Temple and Lehmann bounds for a wine-bottle well in the s wave

In the continuum in three dimensions, H = −∇² + V(r) (ħ = 1, mass ½), with V(r) = −12(1 + 2r²)e^(−r²). Bound the lowest level E with ℓ = 0, using N-term polynomials in r times r e^(−1.75r) or in r² times r e^(−0.9r²) as reduced radial functions. Errors are relative to the binding energy.

Bounds are rounded outwards (lower ones down, upper ones up), and Temple's parameter ρ is rounded down. Errors and the gap come from the printed numbers.

Temple's bound, E ≥ ⟨H⟩ − σ²/(ρ − ⟨H⟩) with σ² = ⟨H²⟩ − ⟨H⟩², follows from (H − E)(H − ρ) ≥ 0. It needs a ρ above ⟨H⟩ and no higher than the rest of this sector's spectrum. Interval arithmetic shows V ≥ −0.017 − 21.63822336 sech²(0.72r). That Pöschl–Teller potential, a constant plus α²s(s − 1)/sinh²(αr) − α²b(b + 1) sech²(αr) with α = 0.72, s = 1 and b = 5.98, adds −α²(b − s − 2n)² to that constant for n nodes. It therefore has its second level at −0.017 − (0.72·2.98)² ≈ −4.621, so take ρ = −4.7. For reference, node counting gives −10.1664379 < E < −10.1664378. The tables give the N-term Ritz upper bound, that state's variance and Temple bound, and Lehmann's lower bound. Brackets give errors from the middle of the node count's interval.

For u = r e^(−1.75r), Hu/u = 3.5/r − 3.0625 − 12e^(−r²) − 24r²e^(−r²). ⟨1/r⟩ = 7/4 = 1.75, ⟨e^(−r²)⟩ ≈ 0.52971238 and ⟨r²e^(−r²)⟩ ≈ 0.23950406, so ⟨H⟩ ≈ −9.042146. The square is 12.25/r² − 21.4375/r + 9.37890625 − 84e^(−r²)/r + 73.5e^(−r²) − 168r e^(−r²) + 147r²e^(−r²) + 144e^(−2r²) + 576r²e^(−2r²) + 576r⁴e^(−2r²), so ⟨H²⟩ ≈ 75.03125 − 37.51563 + 9.37891 − 104.51082 + 38.93386 − 53.28619 + 35.20710 + 52.57427 + 65.55119 + 39.95498 ≈ 121.3189 and σ² ≈ 39.5585. Temple subtracts 39.5585/4.34215 ≈ 9.110.
With u normalized and ru added, the matrices of 1, H and H² are S ≈ [[1, 0.857143], [0.857143, 0.979592]], H ≈ [[−9.04215, −8.09661], [−8.09661, −7.20474]] and G ≈ [[121.319, 70.8672], [70.8672, 76.1361]]. From the unrounded entries, Ritz's equation is λ² + 8.91167λ − 1.66922 ≈ 0. Lehmann's bound, the best Temple bound in the span, is the root below ρ of det(G − ρH − λ(H − ρS)), here λ² − 23.1285λ − 429.060 ≈ 0.
N | Ritz | its σ² | its Temple bound | Lehmann
1 | −9.0 (11%) | 39.56 | −18.2 (79%) | −18.2 (79%)
2 | −9.0 (11%) | 28.8 | −15.7 (54%) | −12.2 (20%)
3 | −9.8866 (2.8%) | 5.361 | −10.93 (7.5%) | −10.82 (6.4%)
4 | −10.03 (1.3%) | 13.6 | −12.6 (24%) | −10.82 (6.4%)
6 | −10.108 (0.57%) | 1.91 | −10.47 (3.0%) | −10.32 (1.5%)
8 | −10.154 (0.12%) | 3.23 | −10.75 (5.7%) | −10.28 (1.1%)
At N = 8 (1.5 s), the Ritz state's innermost 1% of probability carries 85% of σ², and its outermost 1% carries 1%.

For u = r e^(−0.9r²), Hu/u = 5.4 − 3.24r² − 12e^(−r²) − 24r²e^(−r²). ⟨r²⟩ = 5/6 ≈ 0.833333, ⟨e^(−r²)⟩ = 27√14/196 ≈ 0.515432 and ⟨r²e^(−r²)⟩ = 405√14/5488 ≈ 0.276124, so ⟨H⟩ ≈ −10.1122. The square is 29.16 − 34.992r² + 10.4976r⁴ − 129.6e^(−r²) − 181.44r²e^(−r²) + 155.52r⁴e^(−r²) + 144e^(−2r²) + 576r²e^(−2r²) + 576r⁴e^(−2r²), so ⟨H²⟩ ≈ 29.16000 − 29.16000 + 12.15000 − 66.80004 − 50.10003 + 38.34186 + 46.94570 + 74.12480 + 48.76631 ≈ 103.4286 and σ² ≈ 1.172. Temple subtracts 1.172/5.412 ≈ 0.2166.
Adding r²u gives S ≈ [[1, 0.833333], [0.833333, 1.15741]], H ≈ [[−10.1122, −8.48045], [−8.48045, −8.063]] and G ≈ [[103.429, 86.6621], [86.6621, 75.1783]]. From the unrounded entries, Ritz's equation is λ² + 12.16692λ + 20.77166 ≈ 0. Lehmann's is λ² + 11.88204λ + 16.05982 ≈ 0.
N | Ritz | its σ² | its Temple bound | Lehmann
1 | −10.112 (0.54%) | 1.17 | −10.33 (1.6%) | −10.33 (1.6%)
2 | −10.112 (0.54%) | 1.16 | −10.33 (1.6%) | −10.33 (1.6%)
3 | −10.133 (0.33%) | 0.800 | −10.29 (1.2%) | −10.28 (1.1%)
4 | −10.1582 (0.081%) | 0.247 | −10.204 (0.37%) | −10.201 (0.34%)
6 | −10.16621 (0.0022%) | 0.00886 | −10.1679 (0.014%) | −10.1677 (0.012%)
8 | −10.166424 (0.00014%) | 0.00101 | −10.16661 (0.0017%) | −10.16661 (0.0017%)
At N = 8 (0.1 s), the Ritz state's innermost 1% of probability carries 19% of σ², and its outermost 1% carries 7%. The node count's ρ = −2.2 would take Lehmann's bound to −10.16655 (0.0011%).

With ρ = −4.7, the tables give at best −10.16661 ≤ E ≤ −10.166424, a gap of 0.0018%.